Raising a lower bound one operator at a time: one S–H σ bond and one lone pair of thionitrous acid with its S–N bond stretched to 1.90 Å

Thionitrous acid (HNOS, SMILES SN=O), with its S–N bond stretched from 1.68 to 1.90 Å. Bond lengths in Å: S–H 1.34. We keep 4 electrons in 3 atom-centred combinations of RHF/cc-pVDZ orbitals, and freeze the other 28. They are 1 = sp(S→H), 2 = s(H), 3 = sp(S).

Let a_p and b_p remove an up and a down electron from orbital p, and E_pq = a_p†a_q + b_p†b_q. Then H = Σ h_pq E_pq + ½ Σ (pq|rs) (E_pq E_rs − δ_qr E_ps) is defined by these rounded integrals, with h_pq = h_qp and (pq|rs) = (qp|rs) = (rs|pq). Any others are set to zero. That can drop small repulsion integrals, apart from their mean field, which we add to h. With that and the rounding, this H is only a model of the active space. Energies are in millihartree.
h11 = −1865, h22 = −1574, h33 = −2024, h12 = −368, h13 = −223, h23 = −82
(11|11) = 608, (11|22) = 436, (11|33) = 459, (22|22) = 782, (22|33) = 289, (33|33) = 577
(12|12) = 18, (13|13) = 54, (23|23) = 9
(11|12) = 30, (11|13) = 61, (11|23) = −4, (22|12) = 37, (22|13) = 50, (22|23) = −45, (33|12) = −16, (33|13) = −19, (33|23) = 22
(12|13) = 15, (12|23) = −5, (13|23) = −16

E₀ is the lowest energy of this finite-basis H for N↑ = 2 up and N↓ = 2 down electrons. Write u_p = a_p†a_p and d_p = b_p†b_p for the occupations. ⟨H⟩ is linear in the moments, the expectation values of normal-ordered products, which make up the reduced density matrices (RDMs). As H is real, we can take the state to be real, so that a product and its adjoint have the same moment. We also average every state over exchanging up and down, so that ⟨d1⟩ = ⟨u1⟩ and so on. Minimizing ⟨H⟩ over all values of the moments that meet a chosen set of necessary conditions is a semidefinite program, and gives a lower bound (the variational 2-RDM method, or bootstrap).

The N-representability conditions that we impose are:
- Sum rules: ⟨(N↑ − 2)X⟩ = ⟨(N↓ − 2)X⟩ = 0, where X is 1, a_p†a_q or b_p†b_q.
- Box bounds: a product of occupations has a moment between 0 and 1, and any other moment is within ±0.5.
- ⟨A†A⟩ ≥ 0 for each single operator A that is a product of one or two creators or annihilators.
- The square O†O has ⟨O†O⟩ ≥ 0 for every real combination O of the operators in a chosen basis, so that their moment matrix ⟨A†B⟩ is positive semidefinite. It has a block for each way of changing N↑ and N↓, up to exchanging them: a†a (with b†b and 1), a†b, aa, ba, a†a†, a†b†, a and a†. Complete blocks give the P (pair), Q (hole pair) and G (particle–hole) conditions. With only two holes, Q alone would already be exact.

This H is small enough to diagonalize, so we do that first. To make a trial state, we take the main kets of the exact lowest state, and optimize and round their amplitudes. This trial state, which we don't normalize, gives an upper bound. In its kets, pq creates the singlet pair a_p†b_q† + a_q†b_p†, and pp creates a_p†b_p†.
ψ = 100|12 33⟩ + 92|11 33⟩ + 73|22 33⟩ − 5|11 22⟩ − 4|11 23⟩ − 3|13 22⟩
Its energy is U ≈ −5613.162, and its correlation energy, counted from the determinant of its most occupied natural orbitals, is 14.3. The orbitals hold 1.09, 0.91 and 2.00 electrons. By the gap we mean U minus the lower bound, and by a gain or loss a rise or fall of the lower bound. We also solve with complete blocks beforehand, and use that bound and E₀ to judge our progress and decide when to stop.

We start with the operators that act only within orbitals {1, 2}:
Block a†a: 1, u1, a1†a2, a2†a1, u2, d1, b1†b2, b2†b1, d2
Block a†b: a1†b1, a1†b2, a2†b1, a2†b2
Block aa: a2a1
Block ba: b1a1, b2a1, b1a2, b2a2
Block a†a†: a1†a2†
Block a†b†: a1†b1†, a1†b2†, a2†b1†, a2†b2†
Block a: a1, a2
Block a†: a1†, a2†
The bound is then −6454.

At each step we look for single operators or small groups that would rule out the current minimizer, and shortlist them, mainly by cheap estimates that use ψ. We try each candidate by solving again, and keep the one that raises the bound most per operator. Those that we show or work through are picked afterwards: the winner, and a sample that favours large gains and violations. Choices are made before rounding, and ties or very near ties are broken arbitrarily. Gains, losses and computed bounds follow from the rounded gaps, so a very small gain or loss shows as zero. Moments, matrix entries, weights and other diagnostics are each rounded from unrounded values, so they can disagree in the last digits, or show as zero when small. Numbers are computed in floating point unless they are called proved. Proved bounds are rounded outwards, and the windows between them come from the printed numbers, as do percentages. By the minimizer we mean the optimal moments, taken near their analytic centre if they aren't unique.

The dual solution is a certificate: it writes ⟨H⟩ as the bound plus nonnegative terms, such as weighted squares. A term's slack is its value in ψ, so the slacks add up to the gap and show where the bound, or ψ, falls short. In a tight certificate, an operator's square can therefore have a large weight only if the operator nearly annihilates ψ. A certificate's split into squares isn't unique, so squares that we quote in different places can come from different splits.

Step 1. The gap is 841. We try 32 candidates.
Slack in each block or other part of the certificate, leaving out any that rounds to zero: box bounds 838, single operators 1, a†a 1, ba 1.
The off-diagonal moments that lower the minimizer's energy most, relative to ψ, are ⟨a1†a3⟩ = 0.5 (0.01 in ψ; coefficient −892 in ⟨H⟩, counting every term with this moment), ⟨a2†a3⟩ = 0.5 (0.00 in ψ; coefficient −328 in ⟨H⟩) and ⟨d2a2†a3⟩ = 0.5 (0.01 in ψ; coefficient −180 in ⟨H⟩).
As a check, we then solve for each operator not yet in block a†a, with these gains: a1†a3 → 310; a2†a3 → 269; a3†a1 → 499; a3†a2 → 428; u3 → 0; b1†b3 → 310; b2†b3 → 269; b3†b1 → 499; b3†b2 → 428; d3 → 0.
And for each not yet in block a†b: a1†b3 → 61; a2†b3 → 39; a3†b1 → 91; a3†b2 → 193; a3†b3 → 95.
And for each not yet in block aa: a3a1 → 148; a3a2 → 108.
And for each not yet in block ba: b3a1 → 84; b3a2 → 104; b1a3 → 84; b2a3 → 104; b3a3 → 67.
And for each not yet in block a†b†: a1†b3† → 62; a2†b3† → 40; a3†b1† → 62; a3†b2† → 40; a3†b3† → 94.
And for each not yet in block a†: a3† → 276.
The best of these is also the best of our candidates. We keep a3†a1, which moves an electron from sp(S→H) to sp(S). Since a3†a1 puts an electron into the nearly full sp(S), it nearly annihilates ψ, and its square averages to only 0.0015 there. The new certificate has a3†a1 in the square of a3†a1 + 0.16 u1 + 0.15 a2†a1 − 0.24 + …, with weight 1421, and its cross terms with a3†a1 supply −685 of the coefficient −892 of ⟨a1†a3⟩ in ⟨H⟩.

Step 2. The gap is 342. We try 27 candidates.
Off the diagonal, the energy is lowered most by ⟨d2a2†a3⟩ = 0.5 (0.01 in ψ; coefficient −180 in ⟨H⟩), ⟨a1†b3†b1a3⟩ = −0.5 (0.00 in ψ; coefficient 108 in ⟨H⟩) and ⟨a1†b1†b3a3⟩ = −0.5 (−0.01 in ψ; coefficient 108 in ⟨H⟩).
As a check, we then solve for each operator not yet in block a†a, with these gains: a1†a3 → 0; a2†a3 → 104; a3†a2 → 152; u3 → 0; b1†b3 → 53; b2†b3 → 136; b3†b1 → 54; b3†b2 → 184; d3 → 0.
And for each not yet in block a†b: a1†b3 → 10; a2†b3 → 72; a3†b1 → 10; a3†b2 → 89; a3†b3 → 95.
And for each not yet in block ba: b3a1 → 10; b3a2 → 87; b1a3 → 10; b2a3 → 87; b3a3 → 67.
And for each not yet in block a†b†: a1†b3† → 10; a2†b3† → 89; a3†b1† → 10; a3†b2† → 89; a3†b3† → 93.
The best of these is also the best of our candidates. We keep b3†b2, which moves an electron from s(H) to sp(S). Since b3†b2 puts an electron into the nearly full sp(S), it nearly annihilates ψ, and its square averages to only 0.0015 there. The new certificate has b3†b2 in the square of b3†b2 + 0.52 b2†b1 + 0.5 d1 − 0.09 a3†a1 + …, with weight 351, and its cross terms with b3†b2 supply all of the coefficient −64 of ⟨a1†b3†b2a3⟩ in ⟨H⟩.

In tables, O combines the new operators, and perhaps some already in the basis, so that its square has a negative average at the minimizer.

Step 3. The gap is 158.0. We try 24 candidates, and show 8.
Terms with most slack, taking at most one from each block: 108(0.5 + ⟨a1†b3†b1a3⟩) has 54; 108(0.5 + ⟨a1†b1†b3a3⟩) has 53.
Off the diagonal, the energy is lowered most by ⟨a1†b3†b1a3⟩ = −0.5 (0.00 in ψ; coefficient 108 in ⟨H⟩), ⟨a1†b1†b3a3⟩ = −0.5 (−0.01 in ψ; coefficient 108 in ⟨H⟩) and ⟨a1†b2†b3a3⟩ = 0.5 (0.01 in ψ; coefficient −64 in ⟨H⟩).
The minimizer has ⟨a1†b3†b1a3⟩ = −0.5 (0.00 in ψ; coefficient 108 in ⟨H⟩), ⟨u1⟩ = 0.55 and ⟨u1u3⟩ = 0.55. For O = a3†a1 + b3†b1,
⟨O†O⟩ = 2[⟨u1⟩ − ⟨u1u3⟩] + 2⟨a1†b3†b1a3⟩ = 0.00 − 1.00 = −1.00, against less than 0.01 in ψ.
Adding b3†b1 would constrain ⟨a1†b3†b1a3⟩, whose box-bound term has slack 54. It gains 54.1.
Other candidates:
add | O | ⟨O†O⟩ | in ψ | gain
a1†a3, b1†b3, b3†b1 | a3†a1 + b3†b1 + 0.6 a1†a3 + 0.6 b1†b3 | −2.2 | 0.30 | 138.6
a3†a2 | a3†a2 + b3†b2 | −1.0 | <0.01 | 9.0
b1†b3 | a3†a1 + 0.6 b1†b3 | −0.44 | 0.15 | 52.8
b2†b3 | a3†a1 − 0.6 b2†b3 | −0.40 | 0.18 | 32.5
a3†b3 | a3†b3 − 0.7 a1†b1 − 0.7 a2†b2 | −1.4 | <0.01 | 62.9
b3a3 | b1a1 − b2a1 + 0.7 b3a3 | −0.91 | 0.46 | 66.3
a3†b3† | a3†b3† + 0.9 a1†b1† | −0.78 | 0.11 | 91.7
We keep a3†b3†, which puts a pair into sp(S). To see why a3†b3† and a1†b1† go together, note that a3†b3†|11 22⟩ = a1†b1†|22 33⟩. These kets have amplitudes −5 and 73 in ψ, so they cancel in a3†b3† + 0.068 a1†b1†. Its square averages to less than 0.0000001 in ψ, against 0.00074 for a3†b3† alone. The new certificate has a3†b3† in the square of a3†b3† + 0.07 a1†b1† + …, with weight 740, and its cross terms with a3†b3† supply all of the coefficient 108 of ⟨a1†b1†b3a3⟩ in ⟨H⟩.

Step 4. The gap is 66.3. We try 21 candidates, and show 7.
(a) The minimizer has ⟨a2†b3†b2a3⟩ = −0.5 (0.00 in ψ; coefficient 18 in ⟨H⟩), ⟨u1d3⟩ = 0.55, ⟨u2d3⟩ = 0.45, ⟨d3a1†a2⟩ = 0.49 and ⟨a1†b3†b2a3⟩ = 0.00. For O = b3a2 + 0.7 b2a3 − 0.6 b3a1,
⟨O†O⟩ = 1.49⟨u2d3⟩ + 0.36⟨u1d3⟩ + 1.4⟨a2†b3†b2a3⟩ − 1.2⟨d3a1†a2⟩ − 0.84⟨a1†b3†b2a3⟩ = 0.67 + 0.20 − 0.70 − 0.59 + 0.00 = −0.42, against 0.29 in ψ.
Adding b3a1, b3a2 and b2a3 would constrain ⟨a2†b3†b2a3⟩, whose box-bound term has slack 9. They gain 9.9, though none of them helps alone.
(b) The minimizer has ⟨a1†b3†b1a3⟩ = −0.5 (0.00 in ψ; coefficient 108 in ⟨H⟩), ⟨u1⟩ = 0.55, ⟨u2⟩ = 0.45, ⟨u3⟩ = 1.00, ⟨u1d1⟩ = 0.25, ⟨u2d2⟩ = 0.16, ⟨u3d3⟩ = 1.00 and ⟨a1†b2†b1a2⟩ = 0.30. For O = a3†b3 − 0.7 a1†b1 − 0.7 a2†b2,
⟨O†O⟩ = [⟨u3⟩ − ⟨u3d3⟩] + 0.49[⟨u1⟩ − ⟨u1d1⟩] + 0.49[⟨u2⟩ − ⟨u2d2⟩] + 1.4⟨a1†b3†b1a3⟩ + 1.4⟨a2†b3†b2a3⟩ − 0.98⟨a1†b2†b1a2⟩ = 0.00 + 0.15 + 0.14 − 0.70 − 0.70 − 0.29 = −1.40, against less than 0.01 in ψ.
Adding a3†b3 would constrain ⟨a1†b3†b1a3⟩ and ⟨a2†b3†b2a3⟩, whose box-bound terms have slack 54 + 9 = 63. It gains 63.9.
(c) The minimizer has ⟨u2u3⟩ = 0.45. For O = a3†a2 + b3†b2,
⟨O†O⟩ = 2[⟨u2⟩ − ⟨u2u3⟩] + 2⟨a2†b3†b2a3⟩ = 0.00 − 1.00 = −1.00, against less than 0.01 in ψ.
Adding a3†a2 would constrain ⟨a2†b3†b2a3⟩, whose box-bound term has slack 9. It gains 9.0.
Gains from other candidates: b3†b1 → 54.2; b3a2, b1a3 and b2a3 → 9.9; b3a2 and b2a3 → 5.1; a1†b3† and a3†b1† → 55.9.
We keep a3†b3, which flips the spin in sp(S). The new certificate has a3†b3 in the square of a1†b2 + 0.81 a3†b3 + 0.57 a2†b1 − 0.24 a1†b1 + …, with weight 283, and its cross terms with a3†b3 supply all of the coefficient 108 of ⟨a1†b3†b1a3⟩ in ⟨H⟩.

If a square averages to −v at the minimizer, forcing it up to zero should raise the bound by about kv²/2, where k is its stiffness. A new operator often gains more than that, since it allows other squares too. One extra solve gives the stiffness of every square: 1/k = gᵀ(∇²Φ)⁻¹g, where g is the gradient of that average with respect to the independent moments, and Φ = −μ Σ log det is the interior-point solver's barrier, summed over the blocks and scalar inequalities, at the central path's point with μ = gap/200. These estimates can be a poor guide, so we leave them out at steps where box bounds account for much of the gap, and out of a step's table, or its set of worked examples, if that has an estimate far above the gap.

Step 5. The gap is 2.383. We try 25 candidates, and show 7.
Slack by part: a†a 1.55, a†b 0.41, a†b† 0.42.
Terms with most slack: the square of b3†b2 + 0.78 d1 + 0.54 a3†a1 − 0.57 + … with weight 531 has 1.3; the square of a3†b3† + 0.06 a1†b1† + … with weight 885 has 0.42.
The minimizer has ⟨a2†a3⟩ = 0.013 (−0.001 in ψ; coefficient −328 in ⟨H⟩) and ⟨a1†b2†b3a3⟩ = 0.026 (0.015 in ψ; coefficient −64 in ⟨H⟩). For A = b3†b2, B = a1†a2, C = a1†a3 and D = 1,
⟨A†A⟩ = ⟨u2⟩ − ⟨u2u3⟩ = 0.00319
⟨A†B⟩ = ⟨a1†b2†b3a2⟩ = −0.0134, ⟨B†B⟩ = ⟨u2⟩ − ⟨u1u2⟩ = 0.450
⟨A†C⟩ = ⟨a1†b2†b3a3⟩ = 0.0265, ⟨B†C⟩ = ⟨a2†a3⟩ − ⟨u1a2†a3⟩ = 0, ⟨C†C⟩ = ⟨u3⟩ − ⟨u1u3⟩ = 0.450
⟨A†D⟩ = ⟨a2†a3⟩ = 0.0134, ⟨B†D⟩ = ⟨a1†a2⟩ = 0.486, ⟨C†D⟩ = ⟨a1†a3⟩ = −0.005, ⟨D†D⟩ = 1
So O = A + 0.1B − 0.06C − 0.06D has ⟨O†O⟩ = −0.00043, against 0.0015 in ψ.
Adding a1†a3 would give the enlarged matrix the lowest eigenvalue −0.0034, whose eigenvector's square has stiffness 190000, which suggests a gain of 1.1. It gains 1.713.
Other candidates:
add | lowest eigenvector of the enlarged matrix | eigenvalue −v | eigenvector's square in ψ | k | kv²/2 | gain
a2†a3 | 0.5 b3†b2 + 0.5 d1 − 0.4 b1†b2 + 0.09 a2†a3 + … | −0.0039 | 0.0014 | 140000 | 1.1 | 1.814
a1†b3 | 0.8 a1†b2 − 0.5 a1†b1 + 0.3 a2†b2 − 0.08 a1†b3 + … | −0.0027 | 0.00085 | 230000 | 0.84 | 1.483
b3a1, b2a3, b3a3 | 0.7 b2a2 − 0.4 b1a2 − 0.4 b2a1 + 0.3 b1a1 + … | −0.0049 | 0.0018 | 68000 | 0.82 | 1.767
a1†b3† | 0.8 a1†b3† − 0.4 a3†b3† − 0.3 a2†b2† − 0.3 a2†b1† + … | −0.0058 | 0.00089 | 21000 | 0.35 | 0.944
a2†b3† | 0.7 a2†b3† − 0.4 a3†b3† − 0.3 a2†b2† − 0.3 a2†b1† + … | −0.0022 | 0.00007 | 34000 | 0.082 | 0.229
a3†b1† | 0.8 a3†b1† − 0.4 a3†b3† − 0.3 a2†b2† − 0.3 a1†b2† + … | −0.0058 | 0.00089 | 21000 | 0.35 | 0.944
We keep a2†a3, which moves an electron from sp(S) to s(H).

Step 6. The gap is 0.569. We try 22 candidates, and show 8.
Slack by part: single operators 0.06, a†a 0.35, a†b 0.10, a†b† 0.06.
Off the diagonal, the energy is lowered most by ⟨a1†b1†b3a3⟩ = −0.0140 (−0.0108 in ψ; coefficient 108 in ⟨H⟩), ⟨a2†a3⟩ = −0.0006 (−0.0014 in ψ; coefficient −328 in ⟨H⟩), ⟨a1†b2†b3a3⟩ = 0.019 (0.015 in ψ; coefficient −64 in ⟨H⟩) and ⟨a1†a2⟩ = 0.48697 (0.48683 in ψ; coefficient −1472 in ⟨H⟩).
The minimizer has ⟨a2†b3†b2a3⟩ = −0.0003 (0.0005 in ψ; coefficient 18 in ⟨H⟩) and ⟨u2d2⟩ = 0.1597 (0.1586 in ψ). For A = a3†b3, B = a2†b1, C = a2†b2 and D = a1†b3,
⟨A†A⟩ = ⟨u3⟩ − ⟨u3d3⟩ = 0.00034
⟨A†B⟩ = −⟨a1†b3†b2a3⟩ = −0.00035, ⟨B†B⟩ = ⟨u1⟩ − ⟨u1d2⟩ = 0.24967
⟨A†C⟩ = −⟨a2†b3†b2a3⟩ = 0.00026, ⟨B†C⟩ = ⟨a1†a2⟩ − ⟨d2a1†a2⟩ = 0.27092, ⟨C†C⟩ = ⟨u2⟩ − ⟨u2d2⟩ = 0.29549
⟨A†D⟩ = −⟨d3a1†a3⟩ = −0.0055, ⟨B†D⟩ = −⟨a1†b1†b3a2⟩ = −0.0084, ⟨C†D⟩ = −⟨a1†b2†b3a2⟩ = 0.0113, ⟨D†D⟩ = ⟨u3⟩ − ⟨u1d3⟩ = 0.45
So O = A + 0.74B − 0.7C + 0.04D has ⟨O†O⟩ = −0.00056, against 0.00060 in ψ.
Adding a1†b3 would give eigenvalue −0.00076 and stiffness 390000, so we expect 0.11. It gains 0.104.
Other candidates:
add | eigenvector | −v | in ψ | k | kv²/2 | gain
a1†a3, u3, b3†b1 | 0.6 b3†b1 − 0.4 u3 + 0.4 b3†b2 + 0.3 u1 + … | −0.0014 | 0.00007 | 500000 | 0.49 | 0.523
a1†a3, u3, d3 | 0.5 b3†b2 − 0.5 u3 + 0.3 d3 − 0.3 a1†a3 + … | −0.0013 | 0.00031 | 320000 | 0.27 | 0.261
b3†b1 | 0.7 b3†b1 − 0.5 b3†b2 + 0.3 a3†a1 + 0.2 u1 + … | −0.00050 | 0.000080 | 1700000 | 0.21 | 0.354
a1†b3, a2†b3 | 0.8 a3†b3 − 0.4 a2†b2 + 0.3 a1†b3 − 0.2 a1†b1 + … | −0.0014 | 0.00001 | 340000 | 0.33 | 0.473
a3†b1 | 0.7 a3†b3 + 0.5 a2†b1 + 0.4 a3†b1 + 0.2 a1†b1 + … | −0.00025 | 0.00035 | 290000 | 0.009 | 0.016
a1†b3† | 0.8 a1†b3† − 0.6 a3†b3† + 0.2 a1†b1† + 0.1 a1†b2† + … | −0.0012 | 0.00003 | 440000 | 0.32 | 0.368
a3†b1† | 0.8 a3†b1† − 0.6 a3†b3† + 0.2 a1†b1† + 0.1 a2†b1† + … | −0.0012 | 0.00003 | 440000 | 0.32 | 0.368
We keep a1†b3†, which puts a pair into sp(S→H) and sp(S). Note that a1†b3†|13 22⟩ = a1†b2†|12 33⟩. These kets have amplitudes −3 and 100 in ψ, so they cancel in a1†b3† + 0.03 a1†b2†. Its square averages to 0 in ψ, against 0.00027 for a1†b3† alone. The new certificate has a1†b3† in the square of a1†b3† − 0.66 a3†b3† + 0.06 a1†b2† + 0.03 a2†b2† + …, with weight 536, and its cross terms with a1†b3† supply −60 of the coefficient −328 of ⟨a2†a3⟩ in ⟨H⟩.

With 6 operators added, the bound is −5613.363 and the gap is 0.201. We stop here, because little is left to gain in this way.

To judge what completing one block would gain, we can add up kv²/2 over the negative eigenvectors that it would have at the last minimizer:
block | lowest eigenvalue | Σ kv²/2 | gain
a†a | −0.00074 | 0.30 | 0.182
a†b | −0.00076 | 0.26 | 0.182
aa | 0.0004 | 0 | 0.000
ba | −0.00056 | 0.066 | 0.104
a†a† | 0 | 0 | 0.000
a†b† | −0.00093 | 0.25 | 0.182
Completing every block, which gives all of P, Q and G, would leave a gap of 0.019. Adding the T1 and T2 conditions as well, ⟨O†O + OO†⟩ ≥ 0 for every cubic O, would leave 0.019.

For a proof in whole numbers, we take the conditions that we chose, and leave out operators or split blocks wherever that loses little. We then search for whole numbers near their sum-of-squares certificate for 100⟨H⟩, by lattice reduction and simulated annealing. Each Gram matrix Z below is given by its lower triangle. It is positive semidefinite, since in Gaussian elimination every pivot is positive, and so Σ Z_AB ⟨A†B⟩ ≥ 0.

d2: 57345
u1: −39900 39733
b3†b2: 9892 −9650 38390
a3†a1: −21471 31566 6670 36866
b2†b1: −31288 12227 5108 1682 26656
d1: −8024 −11315 8374 −18243 19298 26127
b1†b2: 29897 −12061 8257 3000 −22131 −15784 22763
a2†a1: −5275 12100 −1515 14252 −3566 −10973 3593 6508
a1†a2: 12393 −12722 −2852 −12678 −4878 3085 2599 −4245 5111
u2: −10788 9867 −11460 3718 1922 −3301 −5188 2286 −1607 4840
1: 2327 −1814 −2918 −2418 −1939 −691 641 −448 1101 336 476
a2†a3: −1940 700 996 287 1852 1388 −1322 −236 −391 −60 −182 140
Pivots: 57345, 11971, 36044, 126, 45, 45, 2.3, 0.72, 0.26, 0.07, 0.01, 0.05

a3†b3: 8822
a1†b2: 8206 7746
a1†b1: −5400 −5087 3393
a2†b1: 1664 1547 −1007 331
a2†b2: −900 −816 581 −175 144
Pivots: 8822, 113, 51, 15, 0.02

a3†b3†: 106136
a1†b3†: −35271 53997
a1†b1†: 5400 −1028 9406
a1†b2†: −2192 3062 5340 3456
a2†b1†: −1008 1318 5488 3348 3392
a2†b2†: −96 1837 4632 2911 2846 2506
Pivots: 106136, 42276, 9117, 73, 16, 0.01

Sum rules: (N↑ − 2)(−190969 + 82144 u1 + 30606 a1†a3 + 58808 u2 + 2756 a2†a3 + 35722 u3 + 77417 d1 − 6400 b1†b2 + 62942 b1†b3 + 97414 d2 + 8800 b2†b3 − 39614 d3)
Subtract the averages of all these from 100⟨H⟩. For example, these coefficients of 100⟨H⟩ split as follows:
⟨a1†a2⟩: −147200 = −116306 (a†a) − 10524 (a†b) − 33170 (a†b†) + 12800 (sum rules)
⟨a1†a3⟩: −89200 = −5308 (a†a) + 72598 (a†b†) − 156490 (sum rules)
⟨d1a1†a2⟩: 12000 = −15444 (a†a) + 12188 (a†b) + 21656 (a†b†) − 6400 (sum rules)
⟨a1†b2†b1a2⟩: 3600 = −1934 (a†a) − 1162 (a†b) + 6696 (a†b†)
⟨a1†b1†b2a2⟩: 3600 = −2570 (a†a) − 3094 (a†b) + 9264 (a†b†)
⟨d2a1†a2⟩: 14800 = 7704 (a†a) + 1982 (a†b) + 11514 (a†b†) − 6400 (sum rules)
⟨d3a1†a2⟩: −6400 = −6400 (sum rules)
The remainder is −561307 − 30⟨u3⟩, which by the box bounds is at least −561337.
So E₀ ≥ −561337/100. The computed bound was −5613.363, so this shorter proof gives up 0.007.

With the trial state, we have proved −5613.370 ≤ E₀ ≤ −5613.162, a window of 0.208, or 1.5% of ψ's correlation energy. Our earlier diagonalization gave E₀ ≈ −5613.181, so the lower bound is off by 0.189 and the upper by 0.019.